A spin-4 Bose gas with collision energies 0, 1, 2, 3, 4: bounds for all particle numbers

N bosons of spin f = 4 share one spatial mode, so each has 9 states. With n_F the number of pairs of total spin F = 0, 2, 4, 6, 8,
H = n₂ + 2 n₄ + 3 n₆ + 4 n₈.
Bound the ground-state energy E_N for every N, and the energy per pair e = lim 2E_N/N².

Bounds are rounded outwards (lower ones down, upper ones up), and the certificate's constant and x_F terms down. Gaps and percentages come from the printed numbers.

The energy per pair is linear in the fractions x_F of pairs with each F, and any condensate bounds it from above. In one Zeeman state the x_F are squared Clebsch–Gordan coefficients, and the energies are about 4 for |4⟩, 3.533 for |3⟩, 3.116 for |2⟩, 2.779 for |1⟩ and 2.597 for |0⟩. The lowest has x = (1/9, 100/693, 162/1001, 20/99, 490/1287). Among all superpositions of two Zeeman states, the following have the two lowest interior minima. The state √p |4⟩ + √(1 − p) |−4⟩ has 4 p² + 4 (1 − p)² + (12952/6435) p(1 − p), which is 16108/6435 ≤ 2.5032 at p = 1/2. The state √p |1⟩ + √(1 − p) |−1⟩ has at most (8345/3003) p² + (8345/3003) (1 − p)² + 4.64545 p(1 − p), which is at most 2.5509 at p = 1/2. A search over all 9 amplitudes finds nothing below the best of these, so e ≤ 2.5032, with x ≈ (0.111, 0.283, 0.098, 0.008, 0.500).

For k = 1, …, 8, the rank-k multipole's square, N + 2 Σ R_k(F) n_F with the 6j symbol R_k(F) = 9{4 4 F; 4 4 k}, isn't negative. So G_k = Σ R_k(F) x_F ≥ −1/(N − 1), which tends to 0. Minimizing over the x_F under such conditions bounds e from below. Start from e ≥ 0 at x₀ = 1, and each time impose the violated one that gains most. Bounds come from the unrounded minima.
1. G₁ = (−20 x₀ − 17 x₂ − 10 x₄ + x₆ + 16 x₈)/20 is −1 there. Imposing G₁ ≥ 0 gives e ≥ 2.2222, at x₀ = 4/9 and x₈ = 5/9. In its place, G₃ (which was −1.0) would give 1.3139, G₇ (which was −1.0) would give 0.7971 and G₅ (which was −1.0) would give 0.6984.
2. G₇ = (−1430 x₀ + 364 x₂ + 560 x₄ + 76 x₆ + x₈)/1430 is −0.444 there. Imposing G₇ ≥ 0 gives e ≥ 2.4749, at x₀ ≈ 0.097, x₂ ≈ 0.379 and x₈ ≈ 0.524. In its place, G₃ (which was −0.30) would give 2.4615 and G₅ (which was −0.43) would give 2.4346.
3. G₃ = (−770 x₀ − 167 x₂ + 365 x₄ − 119 x₆ + 196 x₈)/770 is −0.046 there. Imposing G₃ ≥ 0 gives e ≥ 2.4992, at x₀ = 1/9, x₂ = 200/693, x₄ = 2/21 and x₈ = 50/99. In its place, G₆ (which was −0.095) would give 2.4992.
All 8 now hold. As Σ x_F = 1,
x₂ + 2 x₄ + 3 x₆ + 4 x₈ ≥ 2.49925 + 1.7068 G₁ + 0.26166 G₇ + 0.53085 G₃ + 0.48354 x₆,
so for every N, 2.49925 N(N − 1) − 2.49931 N ≤ 2E_N ≤ (16108/6435) N(N − 1). This certificate is rounded.

Unrounded, the best condensate has G₁ = 0, G₂ ≈ 0.51, G₃ = 0, G₄ ≈ 0.098, G₅ = 0, G₆ ≈ 0.0056, G₇ = 0, G₈ ≈ 0.26. With its energy rounded up to 2.5032, the excess of 0.00395 over 2.49925 comes from the certificate's terms (multiplier times value in the unrounded state), led by 0.48354·0.00808 for x₆ (99%). The other 1% is rounding.

Any q of the bosons have at least the q-particle ground energy, so that energy per pair also bounds e. It can be taken for the plain H, or after subtracting the best multiples of the G_k.
q | levels | e ≥, plain | e ≥, with G_k | gap | time
2 | 5 | 0.0000 | 2.4992 | 1.0% | <1 ms
3 | 13 | 1.7119 | 2.4994 | 0.99% | 0.1 s
4 | 33 | 1.7119 | 2.5001 | 0.80% | 0.3 s
6 | 151 | 2.0426 | 2.5012 | 0.52% | 0.4 s
8 | 526 | 2.1792 | 2.5017 | 0.39% | 1 s
Gaps are shares of 26/9 − 2.5032, the gain over the mean pair energy. So 2.5017 ≤ e ≤ 2.5032, with the lower bound from the row q = 8, whose own certificate isn't printed. With the energy capped at that upper bound, the linear program proves that the optimal condensate has 0.108 ≤ x₀ and a spin per boson, √(20 G₁), of at most 0.21.

At finite N, the bounds on E_N are:
N | ≥ (same certificate) | ≥ (linear program at this N) | ≤ (diagonalization) | ≤ (condensate)
6 | 29.9 | 29.9 | 30.7 | 37.6
8 | 59.9 | 59.9 | 61.1 | 70.1
9 | 78.7 | 78.7 | 81.2 | 90.2
12 | 149.9 | 149.9 | 151.8 | 165.3
16 | 279.9 | 279.9 | 282.6 | 300.4